A sum of squares for the XXZ model on an infinite chain with third-neighbour bonds

Each site has a spin ½ with Pauli matrices X, Y, Z, and a string is a product of these. H is the sum of h over all shifts of the site numbers. Enclose the ground-state energy per site, e₀, for
  h = −2X₁X₂ − 2Y₁Y₂ − 2X₁X₄ − 2Y₁Y₄ − Z₁Z₂ − Z₁Z₄

Bounds are rounded outwards (lower ones down, upper ones up). Unless stated otherwise, percentages come from the rounded numbers as printed.

Giving each term its own lowest eigenvalue, e₀ ≥ −10. The aim is to write the energy as a constant plus squares A†A, whose means cannot be negative. H is unchanged by shifts. Average the ground state over them, and write ≃ between operators that then have equal means. In A†A, two strings with real coefficients leave a cross term only if they commute, and a relative factor i reverses that. Take
  A₁ = 2X₁X₂ − 3X₂X₅ − Z₂Z₅
    A₁² = 14 − 12X₁X₅ − 6Y₂Y₅ ≃ 14 − 12X₁X₅ − 6Y₁Y₄
  A₂ = Y₁Y₂ − Y₂Y₅
    A₂² = 2 − 2Y₁Y₅
  A₃ = 6X₂ − 9X₄ + 6iY₁Z₄ + 3iY₃Z₄ + iY₄Z₅
    A₃†A₃ = 163 − 108X₂X₄ − 108Y₁Y₄ − 54Y₃Y₄ + 18Z₄Z₅ + 36Y₁Y₃ ≃ 163 − 108X₁X₃ − 108Y₁Y₄ − 54Y₁Y₂ + 18Z₁Z₂ + 36Y₁Y₃
  A₄ = Y₁ + Y₂ − 6Y₄ + 2Y₃ + Y₅ + iZ₃X₄ − 2iX₁Z₄ − 2iX₃Z₄ − iZ₄X₅
    A₄†A₄ = 53 + 2Y₁Y₂ − 12Y₁Y₄ + 4Y₁Y₃ + 2Y₁Y₅ − 4Z₁Z₄ − 12Y₂Y₄ + 4Y₂Y₃ + 2Y₂Y₅ − 28Y₃Y₄ − 12Y₄Y₅ − 20Z₃Z₄ − 24X₁X₄ − 28X₃X₄ − 12X₄X₅ + 4Y₃Y₅ − 2Z₄Z₅ + 8X₁X₃ + 4X₁X₅ + 4X₃X₅ ≃ 53 − 34Y₁Y₂ − 10Y₁Y₄ − 4Y₁Y₃ + 2Y₁Y₅ − 4Z₁Z₄ − 22Z₁Z₂ − 24X₁X₄ − 40X₁X₂ + 12X₁X₃ + 4X₁X₅
  A₅ = Z₁ − Z₄ − iY₁X₄ + iX₁Y₄
    A₅†A₅ = 4 − 4Z₁Z₄ − 4X₁X₄ − 4Y₁Y₄
Let W = 3A₁² + 9A₂² + A₃†A₃ + 9A₄†A₄ + 36A₅†A₅, and compare it with the energy term by term:
operator | coefficient in W | in 180h
X₁X₂ | 9·(−40) = −360 | −360
Y₁Y₂ | −54 + 9·(−34) = −360 | −360
X₁X₄ | 9·(−24) + 36·(−4) = −360 | −360
Y₁Y₄ | 3·(−6) − 108 + 9·(−10) + 36·(−4) = −360 | −360
Z₁Z₂ | 18 + 9·(−22) = −180 | −180
Z₁Z₄ | 9·(−4) + 36·(−4) = −180 | −180
X₁X₅ | 3·(−12) + 9·4 = 0 | 0
Y₁Y₅ | 9·(−2) + 9·2 = 0 | 0
X₁X₃ | −108 + 9·12 = 0 | 0
Y₁Y₃ | 36 + 9·(−4) = 0 | 0
1 | 3·14 + 9·2 + 163 + 9·53 + 36·4 = 844 | 0
So 180h ≃ W − 844. As ⟨W⟩ ≥ 0, e₀ ≥ −211/45 ≥ −4.6889.

For an upper bound, take these blocks side by side (unnormalized, with Z = 1 on ↑), repeated every two sites:
  |↑⟩ + |↓⟩ on site 1, with ⟨X₁⟩ = 1, ⟨Y₁⟩ = ⟨Z₁⟩ = 0
  |↑⟩ + |↓⟩ on site 2, with ⟨X₂⟩ = 1, ⟨Y₂⟩ = ⟨Z₂⟩ = 0
A term's mean is the product of its parts' means in the blocks. The terms of h and of its shift by 1 give e₀ ≤ [−2 − 2 − 2 − 2]/2 = −4.

Hence −4.6889 ≤ e₀ ≤ −4, a gap of 17% of the trial energy's depth below the spectrum's mean (at 0). A ring of 12 sites gives −4.230 (uncertified). Of the unrounded lower bound's slack in that ring, in shares rounded to add up, the squares in turn hold 16%, 10%, 37%, 34%, 3%.